The first gap of a non-separable three-dimensional optical lattice, without searching the zone

An atom in the infinite continuum has H = −(∂x² + ∂y² + ∂z²) + V, of period 2π in each coordinate, with

V = −0.8 C₁ − 0.8 C₂ − C₃ − 0.3 C₄ − 0.2 C₅ − 0.3 C₆ + 0.3 C₇
C₁ = cos x
C₂ = cos y
C₃ = cos z
C₄ = cos x cos z
C₅ = cos x cos 2y
C₆ = cos x cos y cos z
C₇ = cos x cos 2z

All quantities are dimensionless, and Eₙ(k) is the nth Bloch level. Bound Δ = min E₂(k) − max E₁(k).

Bounds are rounded outwards (lower ones down, upper ones up). Percentages and bounds on Δ come from the printed numbers.

First compare with separable potentials. For factors in [−1, 1], a product falls short of 1 by at most the sum of their shortfalls, and is at most the mean of their squares. Both bounds are exact at the origin:

−1 + cos x + cos z ≤ C₄ ≤ 1/2 + (1/4) cos 2x + (1/4) cos 2z
−1 + cos x + cos 2y ≤ C₅ ≤ 1/2 + (1/4) cos 2x + (1/4) cos 4y
−2 + cos x + cos y + cos z ≤ C₆ ≤ 1/2 + (1/6) cos 2x + (1/6) cos 2y + (1/6) cos 2z
−1 + cos x + cos 2z ≤ C₇ ≤ 1/2 + (1/4) cos 2x + (1/4) cos 4z
V ≥ V₋ = −0.7 − 0.5 cos x − 0.175 cos 2x − 0.8 cos y − 0.05 cos 2y − 0.05 cos 4y − cos z + 0.175 cos 2z
V ≤ V₊ = 1.25 − 1.6 cos x + 0.075 cos 2x − 1.1 cos y − 0.2 cos 2y − 1.6 cos z + 0.075 cos 4z

Their bands are sums of one-dimensional bands, whose edges are periodic or antiperiodic levels. Leaving out the constants:

axis | V₋: band 1 starts above | V₋: band 2 starts above | V₊: band 1 ends below
x | −0.131 | 0.482 | −0.747
y | −0.270 | 0.564 | −0.463
z | −0.352 | 0.546 | −0.768

So E₁ ≤ 1.25 − 0.747 − 0.463 − 0.768 = −0.728 and, exciting along x, E₂ ≥ −0.7 + 0.482 − 0.27 − 0.352 = −0.84. These bounds overlap, so they don't decide whether there is a gap.

Next put walls at x, y, z = ±π. Every Bloch state is allowed by free (Neumann) walls, and every state within hard (Dirichlet) walls obeys any Bloch condition. So at all k, E₂ is at least the second free level N₂, and E₁ at most the first hard level D₁. The box's states separate by parity. Term by term V ≥ −(0.8×1 + 0.8×1 + 1×1 + 0.3×1 + 0.2×1 + 0.3×1 + 0.3×1) = −3.7, and subdividing the cell proves V ≥ v = −3.11.

The factor cosⁿ(x/2) vanishes on the walls, and has ⟨−∂x²⟩ = n²/(8n − 4) and ⟨cos hx⟩ = n!²/[(n − h)!(n + h)!]. The product with n = 2, 2 and 2 has kinetic energy 1/3 + 1/3 + 1/3, and ⟨C₁⟩ = 2/3, ⟨C₂⟩ = 2/3, ⟨C₃⟩ = 2/3, ⟨C₄⟩ = 4/9, ⟨C₅⟩ = 1/9, ⟨C₆⟩ = 8/27 and ⟨C₇⟩ = 1/9. So D₁ ≤ −0.944, which with the bound from V₋ gives Δ ≥ 0.104.

N₂ is the least of the second all-even free level and the other parities' lowest ones.

In large bases of sines and cosines, Ritz's method and a Schur complement, with V ≥ −3.11 on the omitted functions, give:

walls | first function | its energy | lowest level | second level
free | 1 | 0 | [−1.071, −1.070] | [0.472, 0.473]
free | sin(z/2) | 0.75 | [0.017, 0.018] | –
free | sin(y/2) | 0.65 | [−0.11518, −0.11517] | –
free | sin(x/2) | 0.65 | [−0.044, −0.043] | –
free | sin(y/2) sin(z/2) | 1.4 | [0.868, 0.869] | –
free | sin(x/2) sin(z/2) | 1.325 | [0.872, 0.873] | –
free | sin(x/2) sin(y/2) | 1.3 | [0.736, 0.737] | –
free | sin(x/2) sin(y/2) sin(z/2) | 2.0125 | [1.690, 1.691] | –
hard | cos(x/2) cos(y/2) cos(z/2) | −0.6625 | [−0.99181, −0.99180] | –

So N₂ ≥ −0.11518, from the sin(y/2) level, D₁ ≤ −0.99180, and Δ ≥ 0.87662. Conversely, E₂ ≤ −0.11517 at k = (0, 1/2, 0) and E₁ ≥ −0.99181 at (1/2, 1/2, 1/2), so Δ ≤ 0.87664. Reflected in the walls, a box's states are Bloch states, and here the walls lose nothing within the precision. Smaller bases, with at least one function for each level, fall short of that upper bound on Δ as follows.

kinetic energy up to | free functions | N₂ ≥ | D₁ ≤ | Δ ≥ | relative shortfall | time
1 | 11 | −2.17 | −0.66 | −1.51 | 272% | 0.3 s
2.5 | 35 | −0.60 | −0.66 | 0.06 | 93% | 0.5 s
5 | 78 | −0.123 | −0.983 | 0.860 | 1.9% | 58 ms
10 | 184 | −0.11534 | −0.99154 | 0.87620 | 0.050% | 74 ms
20 | 471 | −0.11518 | −0.99180 | 0.87662 | 0.0023% | 0.1 s

Moving one pair of walls to 0 and 2π gives N₂ ≥ −1.044 and D₁ ≤ 0.043 for x; N₂ ≥ −1.037 and D₁ ≤ −0.046 for y; N₂ ≥ −1.05 and D₁ ≤ 0.101 for z. Each of these fails to separate the bands.